Two-electron density-matrix bounds for ClSC, (9e, 8o)

The model geometry is Cs, with these bond lengths in Å: C–S 1.56; S–Cl 2.35. Angle: Cl–S–C 114°. H is the Coulomb Hamiltonian of 9 electrons in the 8 natural orbitals of a ²A′ CASSCF/cc-pVDZ solution, with 15 inner orbitals (12 a′, 3 a″) kept full. This finite model is defined by its integrals in double precision, and its lower bounds say nothing about the continuum.

Orbitals (Cs labels; main atomic weights):
1 (a′): σ(C–S); C 2s 46%, S 3p 45%
2 (a′): on C; C 2p 53%, C 2s 26%
3 (a″): π(C–S); S 3p 70%, C 2p 28%
4 (a′): σ(S–Cl); S 3p 53%, Cl 3p 23%
5 (a′): σ*(S–Cl); Cl 3p 61%, C 2p 27%
6 (a′): in-plane π*(C–S); C 2p 55%, S 3p 33%
7 (a″): π*(C–S); C 2p 70%, S 3p 28%
8 (a′): σ*(C–S); S 3p 37%, C 2p 33%

The determinant Φ with occupations |22221000⟩ and unpaired spins up lies at −894.7536 hartree. E is H's lowest doublet eigenvalue, in millihartree (mEh) from there, and −E will be called the correlation energy. How closely does each positivity condition bound E, and what does it forbid?

Energy bounds are rounded outwards (lower ones down, upper ones up). The gaps and percentages that follow come from the printed numbers, and are rounded down where marked ≥.

⟨H⟩ is linear in the one- and two-electron density matrices (the moments), so its minimum under conditions that every state obeys is a lower bound, here certified in interval arithmetic. The minimizing moments are called the optimum. With annihilators a, occupations n = a†a and their total N, ⟨B†B⟩ ≥ 0 for any linear combination B of monomials aa (D), a†a† (Q) or a†a (G). For aaa (T1) or a†aa (T2), the three-electron terms cancel in ⟨B†B + BB†⟩ ≥ 0. With S_z = S = 1/2, the sum rules are ⟨X(N↑ − 5)⟩ = ⟨X(N↓ − 4)⟩ = ⟨XS₊⟩ = 0 for X = 1 or a†a. They fix 10 ↑↑, 20 ↑↓ and 6 ↓↓ electron pairs, and 3, 12 and 6 hole pairs. The 1,596 distinct moments fill blocks of these sizes.
operators | A′ | A″
D, Q, ΔS_z = 0 | 40 | 24
D, Q, ΔS_z = ±1 | 16 | 12
G, ΔS_z = 0 | 80 | 48
G, ΔS_z = ±1 | 40 | 24
T1, ΔS_z = ±1/2 | 120 | 104
T1, ΔS_z = ±3/2 | 26 | 30
T2, ΔS_z = ±1/2 | 408 | 328
T2, ΔS_z = ±3/2 | 120 | 104

H couples Φ by V = 90 mEh to a function with occupations |22211100⟩ that lies Δ = 476 above it, so those two alone reach about Δ/2 − √(V² + Δ²/4) = −16. Full CI (1,204 ²A′ functions) gives a state Ψ with the leading weights |22221000⟩ 0.897, |22211100⟩ 0.025, |22021020⟩ 0.012, |22111110⟩ 0.0084, |22201200⟩ 0.0062, |22120110⟩ 0.0052 and occupations 1.975, 1.964, 1.942, 1.940, 0.995, 0.083, 0.072, 0.029. Ψ proves E ≤ −113.797 and is numerically exact, so a lower bound's gap to that is its own slack. Among cheaper upper bounds, CISD (148 functions) gives −102.9, CISDT (504 functions) gives −108.8 and CISDTQ (936 functions) gives −113.24, with excitations counted by orbital occupations.

In the ladder, Pauli caps each spin orbital at one electron. An eigenvalue is the least value of a condition's mean square over B with coefficients of norm 1, and the last column has those below −10⁻⁵ of the next two conditions, at each optimum.
conditions | E ≥ | gap | gap over −E | seconds | eigenvalues
D | −3724 | 3610.203 | 3172% | 1.2 | Q −3.4, G −16
D+Pauli | −3167 | 3053.203 | 2683% | 1.0 | Q −1.0, G −5.8
DQ | −942 | 828.203 | 728% | 1.1 | G −2.0, T1 −0.41
DG | −150.4 | 36.603 | 32% | 1.5 | Q −0.074, T1 −0.066
DQG | −130.27 | 16.473 | 14% | 1.6 | T1 −0.019, T2 −0.026
DQG+T1 | −121.71 | 7.913 | 7.0% | 3.0 | T2 −0.0058
DQG+T2 | −114.520 | 0.723 | 0.64% | 23 | T1 −0.00002
DQG+T1+T2 | −114.519 | 0.722 | 0.63% | 25 | –

D alone lets orbital 1 [σ(C–S)] hold 3.59 electrons, and Pauli closes 15% of the D gap.

The D+Pauli optimum violates Q, for example on orbitals 1 [σ(C–S)] and 2 [on C]. Take B₁ = a†₂↑a†₂↓ and B₂ = a†₁↑a†₁↓.
rounded mean of | Ψ | D+Pauli
B₁†B₁ = (1−n₂↑)(1−n₂↓) = 1 − n₂↑ − n₂↓ + n₂↑n₂↓ | 0.008 | 0.159
B₂†B₂ = (1−n₁↑)(1−n₁↓) = 1 − n₁↑ − n₁↓ + n₁↑n₁↓ | 0.005 | −0.073
B₁†B₂ = a₂↓a₂↑a†₁↑a†₁↓ = a†₁↑a†₁↓a₂↓a₂↑ | 0.006 | −0.808
The last column's −0.073 for B₂ is already impossible, and the cross term makes it worse. For B = B₁ + B₂, ⟨B†B⟩ = 0.159 − 0.073 − 2×0.808 = −1.530, against 0.025 in Ψ. In all, Q closes 73% of the D+Pauli gap. Imposing this 2×2 block alone gives E ≥ −3127, or 1.8% of the gain from Q. All of Q on these 2 orbitals gives E ≥ −3038, or 5.8% of that gain.

The DQ optimum violates G, for example on orbitals 1 [σ(C–S)], 5 [σ*(S–Cl)] and 8 [σ*(C–S)]. Take B₁ = a†₅↑a₁↓ and B₂ = a†₅↑a₈↓.
rounded mean of | Ψ | DQ
B₁†B₁ = n₁↓(1−n₅↑) = n₁↓ − n₁↓n₅↑ | 0.027 | 0.085
B₂†B₂ = (1−n₅↑)n₈↓ = n₈↓ − n₅↑n₈↓ | 0.002 | −0.033
B₁†B₂ = (1 − n₅↑)a†₁↓a₈↓ | 0.000 | −0.195
The last column's −0.033 for B₂ is already impossible, and the cross term makes it worse. For B = B₁ + B₂, ⟨B†B⟩ = 0.085 − 0.033 − 2×0.195 = −0.338, against 0.029 in Ψ. In all, G closes 98% of the DQ gap. Imposing this 2×2 block alone gives E ≥ −938, or 0.5% of the gain from G. All of G on these 3 orbitals gives E ≥ −926, or 2.0% of that gain.

The DG optimum violates Q, for example on orbitals 3 [π(C–S)] and 7 [π*(C–S)]. Take B₁ = a†₇↑a†₇↓ and B₂ = a†₃↑a†₃↓.
rounded mean of | Ψ | DG
B₁†B₁ = (1−n₇↑)(1−n₇↓) = 1 − n₇↑ − n₇↓ + n₇↑n₇↓ | 0.949 | 0.927
B₂†B₂ = (1−n₃↑)(1−n₃↓) = 1 − n₃↑ − n₃↓ + n₃↑n₃↓ | 0.015 | 0.015
B₁†B₂ = a₇↓a₇↑a†₃↑a†₃↓ = a†₃↑a†₃↓a₇↓a₇↑ | −0.111 | −0.151
In the last column the cross term's size exceeds the Cauchy–Schwarz limit √(0.927×0.015) = 0.118. For B = B₁ + 5B₂, ⟨B†B⟩ = 0.927 + 25×0.015 − 10×0.151 = −0.208, against 0.214 in Ψ. In all, Q closes 55% of the DG gap. Imposing this 2×2 block alone gains next to nothing. All of Q on these 2 orbitals gives E ≥ −149.9, or 2.5% of the gain from Q.

The DQG optimum violates T1, for example on orbitals 1 [σ(C–S)], 2 [on C], 3 [π(C–S)] and 7 [π*(C–S)]. Take B₁ = a₇↓a₃↓a₂↓ and B₂ = a₇↓a₃↓a₁↓ (braces are anticommutators).
rounded mean of | Ψ | DQG
{B₁†, B₁} = n₂↓n₃↓n₇↓ + (1−n₂↓)(1−n₃↓)(1−n₇↓) = 1 − n₂↓ − n₃↓ − n₇↓ + n₂↓n₃↓ + n₂↓n₇↓ + n₃↓n₇↓ | 0.0040 | −0.0005
{B₂†, B₂} = n₁↓n₃↓n₇↓ + (1−n₁↓)(1−n₃↓)(1−n₇↓) | 0.0047 | −0.0010
{B₁†, B₂} = [n₃↓n₇↓ − (1−n₃↓)(1−n₇↓)]a†₂↓a₁↓ = −(1 − n₃↓ − n₇↓)a†₂↓a₁↓ | 0.0031 | 0.0028
The last column's −0.0010 for B₂ is already impossible, and the cross term makes it worse. For B = B₁ − B₂, ⟨B†B + BB†⟩ = −0.0005 − 0.0010 − 2×0.0028 = −0.0071, against 0.0025 in Ψ. In all, T1 closes 52% of the DQG gap. Imposing this 2×2 block alone gives E ≥ −130.19, or 0.9% of the gain from T1. All of T1 on these 4 orbitals gives E ≥ −129.94, or 3.9% of that gain.

The DQG optimum violates T2, for example on orbitals 4 [σ(S–Cl)], 5 [σ*(S–Cl)] and 6 [in-plane π*(C–S)]. Take B₁ = a†₅↑a₆↓a₅↓ and B₂ = a†₆↑a₆↓a₄↓.
rounded mean of | Ψ | DQG
{B₁†, B₁} = (1−n₅↑)n₅↓n₆↓ + n₅↑(1−n₅↓)(1−n₆↓) = n₅↑ − n₅↑n₅↓ − n₅↑n₆↓ + n₅↓n₆↓ | 0.943 | 0.929
{B₂†, B₂} = n₄↓(1−n₆↑)n₆↓ + (1−n₄↓)n₆↑(1−n₆↓) | 0.020 | 0.014
{B₁†, B₂} = −[n₆↓ + (1−n₆↓)]a†₅↓a†₆↑a₅↑a₄↓ = −a†₅↓a†₆↑a₅↑a₄↓ | −0.126 | −0.138
In the last column the cross term's size exceeds the Cauchy–Schwarz limit √(0.929×0.014) = 0.114. For B = B₁ + 6B₂, ⟨B†B + BB†⟩ = 0.929 + 36×0.014 − 12×0.138 = −0.223, against 0.151 in Ψ. In all, T2 closes 96% of the DQG gap. Imposing this 2×2 block alone gives E ≥ −130.17, or 0.6% of the gain from T2. All of T2 on these 3 orbitals gives E ≥ −130.10, or 1.1% of that gain.

The DQG+T1 optimum violates T2, for example on orbitals 1 [σ(C–S)], 2 [on C] and 8 [σ*(C–S)]. Take B₁ = a†₂↑a₈↓a₁↓ and B₂ = a†₁↑a₈↓a₁↓.
rounded mean of | Ψ | DQG+T1
{B₁†, B₁} = n₁↓(1−n₂↑)n₈↓ + (1−n₁↓)n₂↑(1−n₈↓) = n₂↑ − n₁↓n₂↑ + n₁↓n₈↓ − n₂↑n₈↓ | 0.0068 | 0.0053
{B₂†, B₂} = (1−n₁↑)n₁↓n₈↓ + n₁↑(1−n₁↓)(1−n₈↓) | 0.0045 | 0.0021
{B₁†, B₂} = −[n₁↓n₈↓ − (1−n₁↓)(1−n₈↓)]a†₁↑a₂↑ = (1 − n₁↓ − n₈↓)a†₁↑a₂↑ | 0.0037 | 0.0048
In the last column the cross term's size exceeds the Cauchy–Schwarz limit √(0.0053×0.0021) = 0.0033. For B = B₁ − B₂, ⟨B†B + BB†⟩ = 0.0053 + 0.0021 − 2×0.0048 = −0.0022, against 0.0039 in Ψ. In all, T2 closes 91% of the DQG+T1 gap. Imposing this 2×2 block alone gives E ≥ −121.67, or 0.6% of the gain from T2. All of T2 on these 3 orbitals gives E ≥ −121.54, or 2.4% of that gain.

The optima's moments, here and above, are uncertified. In this selection, n with no arrow counts both spins, and S is an orbital's spin.
rounded mean of | Ψ | DQG+T1+T2 | DQG+T1 | DQG | DQ
n₁ | 1.975 | 1.974 | 1.973 | 1.965 | 1.623
n₂ | 1.964 | 1.963 | 1.946 | 1.935 | 1.368
n₃ | 1.942 | 1.940 | 1.930 | 1.923 | 1.436
n₄ | 1.940 | 1.939 | 1.933 | 1.932 | 1.502
n₅ | 0.995 | 0.995 | 1.001 | 1.006 | 1.232
n₆ | 0.083 | 0.085 | 0.094 | 0.104 | 0.662
n₇ | 0.072 | 0.074 | 0.089 | 0.097 | 0.672
n₈ | 0.029 | 0.030 | 0.033 | 0.037 | 0.506
a†₇↑a†₇↓a₃↓a₃↑ | −0.111 | −0.112 | −0.124 | −0.124 | −0.328
a†₆↑a†₆↓a₄↓a₄↑ | −0.078 | −0.079 | −0.088 | −0.089 | −0.129
a†₆↑a†₆↓a₂↓a₂↑ | −0.050 | −0.051 | −0.049 | −0.063 | −0.186
S₃·S₇ | −0.019 | −0.018 | −0.018 | −0.014 | 0.049
S₄·S₅ | −0.016 | −0.016 | −0.018 | −0.020 | −0.028

So −114.519 ≤ E ≤ −113.797. CISD provably holds at least 102.9/130.27 ≥ 78.9% of the correlation energy by DQG, and 102.9/114.519 ≥ 89.8% by DQG+T1+T2.